Five protons and six neutrons in the 0f7/2 shell with pairing and a quadrupole force: bounds on the lowest I = 11/2, T = 1/2 level

Five protons and six neutrons occupy one j = 7/2 orbit, a finite basis of 16 states, as in the simplest model of ⁵¹Mn on a ⁴⁰Ca core. In MeV,
H = −5 n₀ − 0.81 n₁ − 0.47 n₂ − 0.05 n₃ + 0.33 n₄ + 0.52 n₅ + 0.33 n₆ − 0.47 n₇,
where n_J counts the pairs of angular momentum J = 0, …, 7 (isospin 1 for even J, 0 for odd). The pair energies are those of a quadrupole–quadrupole attraction, rounded, with a further 4 MeV of attraction for J = 0. Bound E, the lowest of the ten levels with total spin I = 11/2 and isospin T = 1/2.

Bounds are rounded outwards (lower ones down, upper ones up), and the certificate's collected terms down. Gaps and percentages come from the printed numbers.

⟨H⟩ depends only on the mean n_J ≥ 0, so minimizing it under any conditions that every state obeys bounds E from below. There are 11·10/2 = 55 pairs, so E ≥ 55·(−5) = −275. Written as a sum over pairs, T² fixes Y = n₀ + n₂ + n₄ + n₆ at T(T + 1)/2 + 3·11·9/8 = 75/2. Likewise I² fixes X = 2 n₁ + 6 n₂ + 12 n₃ + 20 n₄ + 30 n₅ + 42 n₆ + 56 n₇ at I(I + 1) + 11·9·j(j + 1) = 143/4 + 6237/4 = 1595. These sum rules give −117.68, at n₀ = 160/7, n₆ = 205/14 and n₇ = 35/2.

The square of the rank-k multipole operator (k = 2, …, 7) can't be negative. Recoupled into pairs, it is G_k = 11 + 2 Σ R_k(J) n_J ≥ 0, with R_k(J) = −8(−1)^J{7/2 7/2 J; 7/2 7/2 k} (a 6j symbol). The isovector one (k ≥ 1) is G′_k = 33 + 2 (Σ_(J even) − 3 Σ_(J odd)) R_k(J) n_J ≥ 0. The five holes form pairs too. In a channel of w = 2J + 1 (singlet) or 3(2J + 1) (triplet) states, reordering the operators counts h_J = n_J + w(1 − 2·11/16) ≥ 0 of them, so n₀ ≥ 9/8, n₁ ≥ 9/8, n₂ ≥ 45/8, n₃ ≥ 21/8, n₄ ≥ 81/8, n₅ ≥ 33/8, n₆ ≥ 117/8 and n₇ ≥ 45/8. The SO(5) quasi-spin Casimir gives n₀ = [(11 − v)(11 − v)/4 + t(t + 1) − 3/4]/8 at seniority v and reduced isospin t. State counting allows (v, t) = (3, 3/2), (3, 1/2) and (5, 1/2), with n₀ = 19/8, 2 and 9/8, so n₀ ≤ 19/8.

Of these 22 inequalities the minimum violates 13. Each step imposes the violated one that raises the bound most. Only the closest runners-up are named, and bounds come from the unrounded minima.
1. Imposing n₀ ≤ 19/8 gives E ≥ −27.63, at n₀ = 19/8, n₂ ≈ 23.90, n₆ = 539/48 and n₇ = 35/2. In its place, G₇ (which was −35) would give −62.72, G′₃ (which was −50) would give −65.37 and G₅ (which was −38) would give −66.81.
2. Imposing n₅ ≥ 33/8 gives E ≥ −21.16, at n₀ = 19/8, n₂ = 251/12, n₅ = 33/8, n₆ = 341/24 and n₇ = 107/8. In its place, G′₁ (which was −85) would give −22.32, n₄ ≥ 81/8 would give −22.68 and G₇ (which was −16) would give −22.93.
3. Imposing n₄ ≥ 81/8 gives E ≥ −16.21, at n₀ = 19/8, n₂ = 707/48, n₄ = 81/8, n₅ = 33/8, n₆ = 493/48 and n₇ = 107/8. In its place, G₇ (which was −13) would give −17.31.
4. Imposing n₃ ≥ 21/8 gives E ≥ −12.54, at n₀ = 19/8, n₂ = 553/48, n₃ = 21/8, n₄ = 81/8, n₅ = 33/8, n₆ = 647/48 and n₇ = 43/4. In its place, G′₁ (which was −57) would give −12.62.
5. G′₁ = 33 − (126 n₀ − 354 n₁ + 102 n₂ − 234 n₃ + 46 n₄ − 18 n₅ − 42 n₆ + 294 n₇)/63 is −28.0 there. Imposing G′₁ ≥ 0 gives E ≥ −10.79, at n₀ = 19/8, n₁ ≈ 2.045, n₂ = 541/64, n₃ = 21/8, n₄ = 81/8, n₅ = 33/8, n₆ ≈ 16.547 and n₇ ≈ 8.705. In its place, G₇ (which was −4.7) would give −11.16.
Now all 22 hold. For a certificate, subtract the conditions with rounded multipliers, collect terms, and give all 55 pairs the lowest coefficient:
H ≥ H − 4.397 (19/8 − n₀) − 1.154 h₅ − 0.4889 h₄ − 0.697 h₃ − 0.06271 G′₁ − 0.7209 (Y − 75/2) − 0.01824 (X − 1595)
≥ 55.1542 − 1.1985 n₀ − 1.1989 n₁ − 1.1989 n₂ − 1.1989 n₃ − 1.1989 n₄ − 1.1992 n₅ − 1.1988 n₆ − 1.1988 n₇
≥ 55.1542 − 55·1.1992 ≥ −10.81. The unrounded certificate, which isn't printed, proves the stronger −10.79.
Leaving out one group at a time, the linear program falls to −15.29 without seniority, to −13.06 without the hole pairs and to −11.16 without the G′_k, and can spare the even-rank G_k or the odd-rank G_k.

Trial states in this sector bound E from above. One of greatest G₂, with n_J ≈ 2.03, 1.80, 7.54, 3.13, 11.47, 4.47, 16.46, 8.11, gives E ≤ −7.59. The best I = 11/2, T = 1/2 vector in 69 determinants (30 ms), with n_J ≈ 2.30, 1.64, 7.16, 3.32, 11.25, 4.75, 16.79, 7.79, gives E ≤ −8.28. The best vector's excess of 2.53 MeV over −10.81 comes from the certificate's terms (multiplier times value in the unrounded state), led by 1.154·0.629 for h₅ (29%), 0.4889·1.12 for h₄ (22%), 0.697·0.697 for h₃ (19%), 0.06271·6.37 for G′₁ (16%) and 4.397·0.0762 for (19/8 − n₀) (13%).

For O of the form a†a†a† (T1) or a†a†a (T2), the three-body terms of O†O + OO† ≥ 0 cancel, which leaves 37 matrix conditions on the n_J, of size ≤ 8. Step 5 violates nine, above all T2 at rank 1/2 and isospin 1/2. That one implies −110 n₀ − 96 n₁ − 7 n₂ + 118 n₃ + 118 n₄ − 14 n₅ − 81 n₆ + 39 n₇ ≥ 0, where step 5 has −71, and this cut alone gives −10.56. With all 37, a minimum (uncertified) has n_J ≈ 2.38, 1.87, 7.85, 3.11, 10.58, 4.13, 16.70, 8.40.
conditions | E ≥ | gap | time
sum rules | −117.68 | 1776% | <1 ms
linear program | −10.79 | 41% | 3 ms
+ T1 | −10.79 | 41% | 30 ms
+ T2 | −10.04 | 29% | 80 ms
Gaps to the upper bound are shares of the 6.16 MeV of binding below −2.12, the mean energy of all T = 1/2 states. So −10.04 ≤ E ≤ −8.28 MeV, with the lower bound from the T2 row, whose own certificate isn't printed.

Adding ⟨H⟩ ≤ −8.28 and extremizing each n_J encloses its mean in the true lowest state.
J | linear program | + T1, T2
0 | 1.80 to 2.38 | 1.94 to 2.38
1 | 1.12 to 3.07 | 1.12 to 2.40
2 | 5.62 to 9.12 | 6.25 to 8.68
3 | 2.62 to 4.98 | 2.62 to 4.70
4 | 10.12 to 13.94 | 10.12 to 13.10
5 | 4.12 to 6.23 | 4.12 to 5.67
6 | 15.04 to 18.47 | 15.65 to 17.73
7 | 7.05 to 8.71 | 7.33 to 8.41
An average state of this isospin has n₀ = 75/56, so the lowest one has at least 1.4 times as many J = 0 pairs.